Is the CCSD density matrix that of any state? Cyclic B₃H₃ with B1–B2 and B1–B3 at 1.7 Å, (6e, 8o)

The model geometry is planar C2v, with these bond lengths in Å: B1–B2, B1–B3 1.54; B2–B3 1.92; B1–H1 1.20; B2–H2, B3–H3 1.19. Angle: H2–B2–B1 169°. From there B1–B2 and B1–B3 are set to 1.7 Å, with the other exactly given coordinates fixed. H is the Coulomb Hamiltonian of 6 electrons in the 8 natural orbitals of a ¹A₁ CASSCF/cc-pVDZ solution, with 6 inner orbitals (4 a₁, 2 b₂) kept full. This finite model is defined by its integrals in double precision, and its lower bounds say nothing about the continuum.

Orbitals (C2v labels; main atomic weights):
1 (a₁): σ(B–B); B2/B3 2p 36%, B1 2p 29%, B2/B3 2s 23%
2 (b₂): mixed; B1 2p 44%, B2/B3 2p 30%
3 (b₁): π(B–B); B2/B3 2p 70%, B1 2p 30%
4 (a₁): σ(B2–B3); B2/B3 2p 83%
5 (a₂): π*(B2–B3); B2/B3 2p 97%
6 (b₁): π*(B1–B2, B1–B3); B1 2p 68%, B2/B3 2p 29%
7 (b₂): σ*(B–B); B1 2p 52%, B2/B3 2s 33%
8 (a₁): σ*(B1–B2, B1–B3); B1 2s 39%, B2/B3 2s 29%, B1 2p 19%

The determinant Φ with occupations |22200000⟩ lies at −75.6242 hartree. E is H's lowest singlet eigenvalue, in millihartree (mEh) from there, and −E will be called the correlation energy. Which positivity conditions do the CCSD moments break, and does that take the CCSD energy below E?

Energy bounds are rounded outwards (lower ones down, upper ones up), and the Hartree–Fock, MP2, CCSD and CCSD(T) energies towards E. The bounds' gaps, and the percentages that follow, come from the printed numbers.

⟨H⟩ is linear in the one- and two-electron density matrices (the moments), so its minimum under conditions that every state obeys is a lower bound, here certified in interval arithmetic. The minimizing moments are called the optimum. With annihilators a, occupations n = a†a and their total N, ⟨B†B⟩ ≥ 0 for any linear combination B of monomials aa (D), a†a† (Q) or a†a (G). For aaa (T1) or a†aa (T2), the three-electron terms cancel in ⟨B†B + BB†⟩ ≥ 0. The moments are spin-invariant, and obey the sum rules ⟨X(N − 6)⟩ = ⟨XS_z⟩ = 0 for X = 1 or a†a.

Full CI (318 ¹A₁ functions) gives a state Ψ with the leading weights |22200000⟩ 0.900, |21111000⟩ 0.020, |20220000⟩ 0.019, |22002000⟩ 0.017, |21100110⟩ 0.0060, |22000200⟩ 0.0059. Ψ proves E ≤ −96.853 and is numerically exact, so a lower bound's gap to that is its own slack. MP2, CCSD (iterated from the CISD amplitudes) and CCSD(T) are floating-point values for the same H, on the restricted Hartree–Fock solution that Φ relaxes to. Its HOMO–LUMO gap is 0.38 hartree. In mEh from Φ, it lies at −0.999, MP2 at −76.311, CCSD at −92.196 and CCSD(T) at −95.793.

The CCSD moments are symmetrized matrix elements between its left (Λ) and right states. They obey the sum rules and give its energy, but since the two states differ, squares need not be positive. Like the optima, they are uncertified. In this selection, n with no arrow counts both spins, and S is an orbital's spin.
rounded mean of | Ψ | CCSD | DQG+T1+T2 | DQG
n₁ | 1.974 | 1.976 | 1.973 | 1.964
n₂ | 1.910 | 1.926 | 1.907 | 1.890
n₃ | 1.908 | 1.920 | 1.905 | 1.883
n₄ | 0.072 | 0.057 | 0.075 | 0.090
n₅ | 0.067 | 0.059 | 0.069 | 0.082
n₆ | 0.029 | 0.024 | 0.030 | 0.041
n₇ | 0.022 | 0.020 | 0.022 | 0.027
n₈ | 0.019 | 0.018 | 0.020 | 0.024
a†₄↑a†₄↓a₂↓a₂↑ | −0.138 | −0.126 | −0.140 | −0.154
a†₅↑a†₅↓a₃↓a₃↑ | −0.129 | −0.126 | −0.130 | −0.143
a†₆↑a†₆↓a₃↓a₃↑ | −0.077 | −0.072 | −0.078 | −0.088
S₃·S₅ | −0.014 | −0.012 | −0.014 | −0.015
S₂·S₄ | −0.014 | −0.011 | −0.014 | −0.013

An eigenvalue is the least value of a condition's mean square over B with coefficients of norm 1. For the CCSD moments:
condition | eigenvalue | its operator B
D | −0.00024 | 0.63 a₅↓a₄↑ − 0.63 a₅↑a₄↓ − 0.28 a₇↓a₆↑ + 0.28 a₇↑a₆↓ − 0.13 a₈↓a₅↑ + …
Q | −0.00004 | 0.98 a†₁↑a†₁↓ − 0.17 a†₂↑a†₂↓ + …
G | −0.00015 | 0.75 a†₂↑a₄↓ − 0.62 a†₃↑a₅↓ − 0.18 a†₂↑a₈↓ + …
T1 | −0.00007 | 0.60 a₆↑a₃↓a₃↑ − 0.45 a₇↑a₃↑a₂↓ − 0.43 a₆↑a₂↓a₂↑ + 0.36 a₇↑a₃↓a₂↑ − 0.17 a₅↑a₂↑a₁↓ + …
T2 | −0.00010 | 0.36 n₅↑a₃↑ + 0.35 n₆↑a₃↑ + 0.31 n₈↑a₃↑ + 0.25 n₇↑a₃↑ + 0.23 a†₈↓a₈↑a₃↓ + …

CCSD violates D, for example on orbitals 2 [mixed], 3 [π(B–B)], 4 [σ(B2–B3)] and 5 [π*(B2–B3)]. Take B₁ = a₃↓a₂↑, B₂ = a₃↑a₂↓ and B₃ = a₅↓a₄↑.
rounded mean of | Ψ | CCSD
B₁†B₁ = n₂↑n₃↓ | 0.92171 | 0.93192
B₂†B₂ = n₂↓n₃↑ | 0.92171 | 0.93192
B₃†B₃ = n₄↑n₅↓ | 0.00894 | 0.00642
B₁†B₂ = a†₂↑a†₃↓a₃↑a₂↓ | −0.00611 | −0.00585
B₁†B₃ = a†₂↑a†₃↓a₅↓a₄↑ | −0.07947 | −0.07310
B₂†B₃ = a†₂↓a†₃↑a₅↓a₄↑ | 0.02845 | 0.02818
For B = 3B₁ − B₂ + 35B₃, the last column gives ⟨B†B⟩ = 9×0.93192 + 0.93192 + 1225×0.00642 + 6×0.00585 − 210×0.07310 − 70×0.02818 = −0.10480, against 1.52506 in Ψ.

CCSD violates Q, for example on orbitals 1 [σ(B–B)], 2 [mixed], 4 [σ(B2–B3)], 7 [σ*(B–B)] and 8 [σ*(B1–B2, B1–B3)]. Take B₁ = a†₇↑a†₈↑, B₂ = a†₄↑a†₇↑ and B₃ = a†₁↑a†₂↑.
rounded mean of | Ψ | CCSD
B₁†B₁ = (1−n₇↑)(1−n₈↑) = 1 − n₇↑ − n₈↑ + n₇↑n₈↑ | 0.980087 | 0.981320
B₂†B₂ = (1−n₄↑)(1−n₇↑) = 1 − n₄↑ − n₇↑ + n₄↑n₇↑ | 0.953806 | 0.961678
B₃†B₃ = (1−n₁↑)(1−n₂↑) = 1 − n₁↑ − n₂↑ + n₁↑n₂↑ | 0.001342 | 0.000623
B₁†B₂ = (1 − n₇↑)a†₄↑a₈↑ | −0.000349 | −0.000782
B₁†B₃ = a₈↑a₇↑a†₁↑a†₂↑ = a†₁↑a†₂↑a₈↑a₇↑ | −0.016553 | −0.016205
B₂†B₃ = a₇↑a₄↑a†₁↑a†₂↑ = a†₁↑a†₂↑a₇↑a₄↑ | 0.019035 | 0.018969
For B = B₁ − B₂ + 53B₃, the last column gives ⟨B†B⟩ = 0.981320 + 0.961678 + 2809×0.000623 + 2×0.000782 − 106×0.016205 − 106×0.018969 = −0.033875, against 1.931941 in Ψ.

CCSD violates G, for example on orbitals 2 [mixed], 3 [π(B–B)], 4 [σ(B2–B3)] and 5 [π*(B2–B3)]. Take B₁ = a†₄↑a₂↓, B₂ = a†₃↑a₅↓ and B₃ = a†₂↑a₄↓.
rounded mean of | Ψ | CCSD
B₁†B₁ = n₂↓(1−n₄↑) = n₂↓ − n₂↓n₄↑ | 0.941995 | 0.952041
B₂†B₂ = (1−n₃↑)n₅↓ = n₅↓ − n₃↑n₅↓ | 0.020101 | 0.017784
B₃†B₃ = (1−n₂↑)n₄↓ = n₄↓ − n₂↑n₄↓ | 0.022889 | 0.017616
B₁†B₂ = a†₂↓a₄↑a†₃↑a₅↓ = a†₂↓a†₃↑a₅↓a₄↑ | 0.028447 | 0.028179
B₁†B₃ = a†₂↓a₄↑a†₂↑a₄↓ = −a†₂↑a†₂↓a₄↓a₄↑ | 0.138282 | 0.126491
B₂†B₃ = a†₅↓a₃↑a†₂↑a₄↓ = −a†₂↑a†₅↓a₄↓a₃↑ | 0.007865 | 0.007525
For B = B₁ + 2B₂ − 8B₃, the last column gives ⟨B†B⟩ = 0.952041 + 4×0.017784 + 64×0.017616 + 4×0.028179 − 16×0.126491 − 32×0.007525 = −0.001339, against 0.136891 in Ψ.

The lower bounds L are:
conditions | L | gap over −E | seconds
DQ | −458.332 | 373% | 0.2
DQG | −109.828 | 13% | 0.3
DQG+T1 | −104.879 | 8.3% | 0.7
DQG+T1+T2 | −97.711 | 0.89% | 3.5
Each comes with an identity ⟨H⟩ − L = a sum of squares, which holds for any moments that obey the sum rules. Split by condition, the certificates found give, in mEh:
certificate | moments | D | Q | G | T1 | T2 | rounding | ⟨H⟩ − L
DQ | Ψ | 274.006 | 87.471 | – | – | – | 0.002 | 361.479
DQ | CCSD | 278.247 | 87.889 | – | – | – | 0.000 | 366.136
DQG | Ψ | 3.095 | 1.054 | 8.825 | – | – | 0.001 | 12.975
DQG | CCSD | 3.213 | 1.008 | 13.411 | – | – | 0.000 | 17.632
DQG+T1 | Ψ | 1.412 | 0.000 | 3.450 | 3.162 | – | 0.002 | 8.026
DQG+T1 | CCSD | 1.410 | 0.000 | 7.959 | 3.314 | – | 0.000 | 12.683
DQG+T1+T2 | Ψ | 0.013 | 0.000 | 0.164 | 0.000 | 0.679 | 0.002 | 0.858
DQG+T1+T2 | CCSD | 0.008 | 0.000 | 0.895 | 0.000 | 4.612 | 0.000 | 5.515

CCSD is at least 4.657 mEh above E (about 4.8% of −E), although no state has its moments. CCSD(T) is at least 1.060 mEh above E (about 1.1% of −E). MP2 is at least 20.542 mEh above E (about 21% of −E).